Ising model on the fcc lattice, with J₁, J₂, Y and h

The infinite fcc lattice consists of the integer points (x, y, z) with x + y + z even, with metric R² = x² + y² + z². Each site has a spin σ = ±1, and H = Σ J σᵢσⱼ + Σ Y σᵢσⱼσₖσₗ − Σ h σᵢ, counting each pair once, with couplings labelled by symmetry class. Y acts on every image of the regular tetrahedron (0,0,0), (1,1,0), (1,0,1), (0,1,1) (2 per site).

class | R² | example | pairs per site
1 | 2 | (0,0,0) to (1,1,0) | 6
2 | 4 | (0,0,0) to (2,0,0) | 3

Bound the ground-state energy per site, E₀, for (J₁, J₂, Y, h) = (5, 5, −2, 1), (3, −1, 1, 8), (4, 1, −1, 4), (3, 1, 1, 21) and (5, 2, −3, 44).

With spatial averages M = ⟨σ⟩, C = ⟨σᵢσⱼ⟩ and U = ⟨σᵢσⱼσₖσₗ⟩, the energy per site is E = 6J₁C₁ + 3J₂C₂ + 2YU − hM. An inequality that holds in every state of a small cluster can be averaged over all the cluster's symmetry images. That makes it a linear constraint on these moments in any configuration, periodic or not. Below, a, b, c, … are the values on a cluster's sites, in order, and brackets give the classes of their pairs. Each step adds a constraint that the last optimum violates, and minimizes E again. The steps were picked from a wider search, with the final certificate known.

For (5, 5, −2, 1), E = −M + 30C₁ + 15C₂ − 4U. Term by term, E ≥ −50 at the moments (M, C₁, C₂, U) = (1, −1, −1, 1).
On the pair a (0,0,0), b (2,0,0) [in class 2], L₁ = ⟨(1−a)(1−b)⟩ = 1 − 2M + C₂ ≥ 0. It was −2 at the last optimum; now linear programming gives E ≥ −49 at (0, −1, −1, 1).
On the right triangle a (0,0,0), b (2,0,0), c (1,1,0) [ac, bc in class 1; ab in 2], ⟨(a+b+c)²⟩ = 3 + 4C₁ + 2C₂ ≥ 1, as the sum is odd, so L₂ = 1 + 2C₁ + C₂ ≥ 0. It was −2; now E ≥ −20 at (1, −1, 1, 1).
On (0,0,0), (1,1,0), (1,0,1) [all pairs in class 1], (a+b+c)² ≥ 1 gives L₃ = 1 + 3C₁ ≥ 0. It was −2; now E ≥ −58/3 at (1/3, −1/3, −1/3, 1).
On the square a (1,−1,0), b (0,0,0), c (2,0,0), d (1,1,0) [ab, ac, bd, cd in 1; ad, bc in 2], ⟨(a+b+c+d−1)²⟩ = 5 − 8M + 8C₁ + 4C₂ ≥ 1, so L₄ = 1 − 2M + 2C₁ + C₂ ≥ 0. It was −2/3; now E ≥ −19 at (0, −1/3, −1/3, 1).
The certificate is E + 19 = (29/2)L₂ + (1/2)L₄ + 4(1 − U), in which no term is negative. From above, a search of periodic cells suggests σ = −1 only at (0,0,0), (1,1,0), (1,0,3), (0,1,3), with periods (2,2,0), (2,0,2), (0,2,2) (8-site cell). Per cell 24 of 48 and 24 of 24 pairs are antiparallel, and the moments are (0, 0, −1, 1), so E₀ = −19.
Relative to the ordering energy (a uniformly random configuration’s energy minus this one’s), 19, the gap went 163%, 158%, 5.3%, 1.8%, 0, and dropping one constraint reopens it to 51% (L₂) or 1.8% (L₄). The simpler choice of σ = −1 only where x + y − z ≡ 0 mod 4 (2-site cell, L1₁ order) has moments (0, 0, −1, −1), so the certificate's nonzero term is 1 − U = 2, and it lies 4·2 = 8 above the lower bound.

For (3, −1, 1, 8), E = −8M + 18C₁ − 3C₂ + 2U. With L₁ to L₄, E ≥ −49/3 at (2/3, −1/3, 1, −1).
On (0,0,0), (1,1,0) [in class 1], L₅ = ⟨(1−a)(1−b)⟩ = 1 − 2M + C₁ ≥ 0. It was −2/3; now E ≥ −41/3 at (1/3, −1/3, 1, −1).
On the regular tetrahedron a (0,0,0), b (1,1,0), c (1,0,1), d (0,1,1) [all pairs in class 1], ⟨(a+b+c+d−1)²⟩ = 5 − 8M + 12C₁ ≥ 1, so L₆ = 1 − 2M + 3C₁ ≥ 0. It was −2/3; now E ≥ −11 at (0, −1/3, 1, −1).
On the regular tetrahedron a (0,0,0), b (1,1,0), c (1,0,1), d (0,1,1) [all pairs in class 1; abcd in U], ⟨(1−a)(1−b)(1−c)(1−d) + (1+a)(1+b)(1+c)(1+d)⟩ = 2 + 12C₁ + 2U, so L₇ = 1 + 6C₁ + U ≥ 0. It was −2; now E ≥ −9 at (1/2, 0, 1, −1).
The certificate is E + 9 = 3L₅ + L₆ + 2L₇ + 3(1 − C₂). Take σ = −1 only at (0,0,0), with periods (2,0,0), (0,2,0), (0,0,2) (4-site cell, L1₂ order). Per cell 12 of 24 and 0 of 12 pairs are antiparallel, which matches the optimum, so E₀ = −9.
Relative to the ordering energy, 9, the gap went 81%, 52%, 22%, 0, and dropping one constraint reopens it to 7.4% (L₆) or 22% (L₇). Dropping just L₅ costs nothing. For general couplings the multipliers are (24Y + 3h − 12J₁)/4 on L₅, (12J₁ − 24Y − h)/4 on L₆, 2Y on L₇ and −3J₂ on (1 − C₂). Varying J₂ alone, the proof holds for J₂ ≤ 0. Above 0 the structure is beaten by σ = −1 only where 2x + z ≡ 0 mod 4 (4-site cell, D0₂₂ order), with moments (1/2, 0, 2/3, −1).

For (4, 1, −1, 4), E = −4M + 24C₁ + 3C₂ − 2U. With L₁ to L₇, E ≥ −11 at (0, −1/3, −1/3, 1).
On a (1,−1,0), b (0,0,0), c (2,0,0), d (1,1,0), e (1,0,1) [ab, ac, ae, bd, be, cd, ce, de in 1; ad, bc in 2], ⟨(a+b+c+d+e)²⟩ = 5 + 16C₁ + 4C₂ ≥ 1, so L₈ = 1 + 4C₁ + C₂ ≥ 0. It was −2/3; now E ≥ −9 at (0, −1/3, 1/3, 1).
The certificate is E + 9 = 2L₃ + 2L₆ + 3L₈ + 2(1 − U). Take σ = −1 only where 2x + z ≡ 0, 1 mod 4 (4-site cell, chalcopyrite-like order). Per cell 16 of 24 and 4 of 12 pairs are antiparallel, which matches the optimum, so E₀ = −9.
Relative to the ordering energy, 9, the gap went 22%, 0, and dropping one constraint reopens it to 15% (L₆) or 22% (L₈). Dropping just L₃ costs nothing. As M = (1/2)L₃ − (1/2)L₆, any configuration within ε of E₀ has −(1/4)ε ≤ M ≤ (1/4)ε.

For (3, 1, 1, 21), E = −21M + 18C₁ + 3C₂ + 2U. With L₁ to L₈, E ≥ −25/2 at (1/2, 0, 0, −1).
On the sites of L₈, ⟨(a+b+c+d+e−2)²⟩ = 9 − 20M + 16C₁ + 4C₂ ≥ 1, so L₉ = 2 − 5M + 4C₁ + C₂ ≥ 0. It was −1/2; now E ≥ −11 at (1/2, 0, 1/2, −1).
On the regular octahedron a (1,0,−1), b (1,−1,0), c (0,0,0), d (2,0,0), e (1,1,0), f (1,0,1) [ab, ac, ad, ae, bc, bd, bf, ce, cf, de, df, ef in 1; af, be, cd in 2], ⟨(a+b+c+d+e+f−3)²⟩ = 15 − 36M + 24C₁ + 6C₂ ≥ 1, so L₁₀ = 7 − 18M + 12C₁ + 3C₂ ≥ 0. It was −1/2; now E ≥ −21/2 at (1/2, 0, 2/3, −1).
The certificate is E + 21/2 = (3/2)L₅ + (3/4)L₇ + L₁₀ + (5/4)(1 + U). Take σ = −1 only where 2x + z ≡ 0 mod 4 (4-site cell, D0₂₂ order). Per cell 12 of 24 and 2 of 12 pairs are antiparallel, which matches the optimum, so E₀ = −21/2.
Relative to the ordering energy, 21/2, the gap went 19%, 4.8%, 0, and dropping one constraint reopens it to 1.6% (L₇) or 4.8% (L₁₀). Dropping just L₅ costs nothing. For general couplings the multipliers are (h − 18J₂)/2 on L₅, (12J₁ − 6J₂ − h)/12 on L₇, J₂ on L₁₀ and (6J₂ + 24Y + h − 12J₁)/12 on (1 + U). Varying h alone, the proof holds for 18 ≤ h ≤ 30.

For (5, 2, −3, 44), E = −44M + 30C₁ + 6C₂ − 6U. With L₁ to L₁₀, E ≥ −24 at (1/2, 0, 2/3, 1).
On the regular tetrahedron a (0,0,0), b (1,1,0), c (1,0,1), d (0,1,1), add these lines, whose means follow the arrows:
  −2(a + b + c + d) → −8M
  ab + ac + ad + bc + bd + cd → 6C₁
  −abcd → −U
Over 2⁴ states the least sum is −3, so L₁₁ = 3 − 8M + 6C₁ − U ≥ 0. It was −2; now E ≥ −20 at (1/4, 0, −1/2, 1).
On a (0,0,0), b (2,0,0), c (1,1,0), d (0,2,0), e (2,2,0), f (1,0,1), g (0,1,1), k (2,1,1), l (1,2,1), add:
  −2(f + g + k + l) − 4(a + b + d + e) → −24M
  af + ag + bf + bk + dg + dl + ek + el + fg + fk + gl + kl − (ac + bc + cd + ce) → 8C₁
  2(ab + ad + be + de) → 8C₂
  −(acfg + bcfk + cdgl + cekl) → −4U
Over 2⁹ states the least sum is −12, so L₁₂ = 3 − 6M + 2C₁ + 2C₂ − U ≥ 0. It was −1/2; now E ≥ −134/7 at (1/7, −1/7, −3/7, 1).
On a (0,0,0), b (2,0,0), c (1,1,0), d (0,2,0), e (2,2,0), f (1,0,1), g (0,1,1), k (2,1,1), l (1,2,1), m (1,1,2), add:
  −2(a + b + d + e + m) − 4(f + g + k + l) − 6c → −32M
  2(cf + cg + ck + cl + fm + gm + km + lm) + ac + af + ag + bc + bf + bk + cd + ce + dg + dl + ek + el + fg + fk + gl + kl → 32C₁
  2(cm + fl + gk) → 6C₂
  −(acfg + bcfk + cdgl + cekl) → −4U
Over 2¹⁰ states the least sum is −14, so L₁₃ = 7 − 16M + 16C₁ + 3C₂ − 2U ≥ 0. It was −6/7; now E ≥ −56/3 at (1/3, 0, −1/3, 1/3).
The certificate is E + 56/3 = (1/12)L₁ + (11/4)L₁₁ + (25/12)L₁₂ + (7/12)L₁₃. Take σ = −1 only where 3x + 5y − z ≡ 0, 4 mod 12 (6-site cell). Per cell 18 of 36 and 12 of 18 pairs are antiparallel, which matches the optimum, so E₀ = −56/3.
Relative to the ordering energy, 56/3, the gap went 29%, 7.1%, 2.6%, 0, and dropping one constraint reopens it to 25% (L₁₁), 5.3% (L₁₂) or 2.6% (L₁₃). Dropping just L₁ costs nothing. As C₁ = −(1/8)L₁ − (1/8)L₁₁ − (1/8)L₁₂ + (1/8)L₁₃, any configuration within ε of E₀ has −(3/2)ε ≤ C₁ ≤ (3/14)ε.

The searches whose results were kept took 1 s.